Quantum energy of scalar vibrations on the dice lattice at T = 1/8

The infinite dice lattice has sites A, B and C in each cell (r₁,r₂). The bonds are A–B, A–B(−1,0), A–B(0,−1), B–C, B–C(−1,0), B–C(0,−1) and their translates, where a bare letter means cell 0. Each site has one displacement u, with mass 1 on A, C and 4 on B and a pinning energy (1/2)u². Bonds have energy ½κ(u − u′)², with κ = 1 on every bond. With ħ and Boltzmann's constant 1, bound W, the excess of the quantum over the classical mean energy per mode.

Bounds are rounded outwards (lower ones down, upper ones up), and the gaps between them come from the printed numbers.

W is the mean of g = T(y coth y − 1), y = 4√x, over the eigenvalues x = ω² of D, the matrix of force constants with each row divided by the mass of its site. As a sum of 2Tx/(x + ν²) over Matsubara frequencies ν, g(x) has derivatives of alternating sign. The absolute entries of D map the site weights (2, 1, 2) to (11, 19/4, 11), at most 11/2 times as much, so x ≤ 11/2, and pinning gives x ≥ 1/4.

Each of the two sites A and C has three springs to mass 4, so Dᵢᵢ = 4 and (D²)ᵢᵢ = 4² + 3×1/4 = 67/4.
Site B has six springs to mass 1, so Dᵢᵢ = 7/4 and (D²)ᵢᵢ = (7/4)² + 6×1/4 = 73/16.

For k = 0, 1, …, the moments mₖ = ⟨xᵏ⟩ begin 1, 13/4, 203/16, 3397/64, 58475/256, 1022053/1024, 18067019/4096. The means of (11/2 − x)xᵏ begin 9/4, 83/16, 1069/64, 16259/256, 264397/1024, 4418147/4096. Those of (x − 1/4)xᵏ begin 3, 95/8, 1597/32, 27539/128, 481789/512, 8522483/2048, and with both factors 37/8, 493/32, 7595/128, 124069/512.

A Gauss, Radau or Lobatto rule replaces the spectrum by a few weighted nodes with the same moments up to order K, fixing none, one or both ends of x's range as nodes. The others are the roots of a polynomial that is orthogonal under the weight which vanishes at those ends. The rule integrates a Hermite interpolant of g, whose remainder has one sign, so rules with a node at 1/4 give lower bounds and the others upper bounds.
K = 1: Lobatto gives (3/7) g(1/4) + (4/7) g(11/2) ≈ 0.0576 + 0.5986, so W ≥ 0.656.
   Gauss gives g(13/4), so W ≤ 0.777.
K = 2: Radau gives (17/89) g(1/4) + (72/89) g(95/24) ≈ 0.0257 + 0.7036, so W ≥ 0.729.
   Radau gives (81/115) g(83/36) + (34/115) g(11/2) ≈ 0.447 + 0.310, so W ≤ 0.757.
K = 3: Lobatto gives (683/4788) g(1/4) + 0.6921 g(493/148) + 0.165257 g(11/2) ≈ 0.01916 + 0.54507 + 0.17312, so W ≥ 0.7373.
   Gauss, from the roots of 68x² − 379x + 369, gives 0.3486 g(1.257) + 0.65143 g(4.3163) ≈ 0.1519 + 0.5953, so W ≤ 0.7472.
K = 4: Radau, from the roots of 2228x² − 13519x + 16449, gives 0.05905 g(1/4) + 0.3295 g(1.684) + 0.61144 g(4.3836) ≈ 0.0079 + 0.1726 + 0.5637, so W ≥ 0.7442.
   Radau, from the roots of 2732x² − 14401x + 12921, gives 0.31571 g(1.1467) + 0.6366 g(4.125) + 0.047682 g(11/2) ≈ 0.1296 + 0.5669 + 0.0500, so W ≤ 0.7465.
K = 5: Lobatto, from the roots of 75932x² − 423109x + 435249, gives 0.03005 g(1/4) + 0.31050 g(1.3612) + 0.62615 g(4.2110) + 0.033295 g(11/2) ≈ 0.00404 + 0.14235 + 0.56418 + 0.03488, so W ≥ 0.74545.
   Gauss, from the roots of 260x³ − 2363x² + 6329x − 4389, gives 0.286931 g(1.07178) + 0.281671 g(3.44565) + 0.431398 g(4.57103) ≈ 0.11273 + 0.22622 + 0.40724, so W ≤ 0.74619.
K = 6: Radau, from the roots of 94412x³ − 951533x² + 2865380x − 2283846, gives 0.0201317 g(1/4) + 0.300932 g(1.2549) + 0.487512 g(3.9795) + 0.191424 g(4.8442) ≈ 0.00270 + 0.13098 + 0.42532 + 0.18673, so W ≥ 0.74573.
   Radau, from the roots of 70312x³ − 524410x² + 1107379x − 644835, gives 0.232404 g(0.969733) + 0.14041 g(2.2108) + 0.60163 g(4.2778) + 0.025556 g(11/2) ≈ 0.08547 + 0.08684 + 0.54697 + 0.02677, so W ≤ 0.74605.

Gaps are relative to the last row's midpoint, W ≈ 0.746, and some odd K are skipped.
K | W ≥ | W ≤ | gap/W
6 | 0.74573 | 0.74605 | 0.043%
7 | 0.74580 | 0.74594 | 0.019%
8 | 0.745893 | 0.745929 | 0.0048%
10 | 0.7459172 | 0.7459225 | 0.00071%
12 | 0.74591993 | 0.74592056 | 8.4×10⁻⁵%
These rules and 20 exact moments took 0.08 s. The Wigner–Kirkwood series begins 13/6 − 406/45 + 54352/945 − 74848/189 ≈ −345.4, with growing terms. Over a range of T, K = 8 gives:
T | W ≥ | W ≤
1/2 | 0.440069 | 0.440070
1/4 | 0.626350 | 0.626352
1/8 | 0.745893 | 0.745929
1/16 | 0.808244 | 0.808316
1/32 | 0.839493 | 0.839566

The derivatives of √x and ln x alternate too, so the K = 12 rules put the zero-point energy per mode at 0.8707997 ≤ ⟨ω⟩/2 ≤ 0.8708026. Applied to T ln(2 sinh y), which includes the classical T ln(ω/T), they give the whole free energy per mode, 0.8707816 ≤ f ≤ 0.8707854.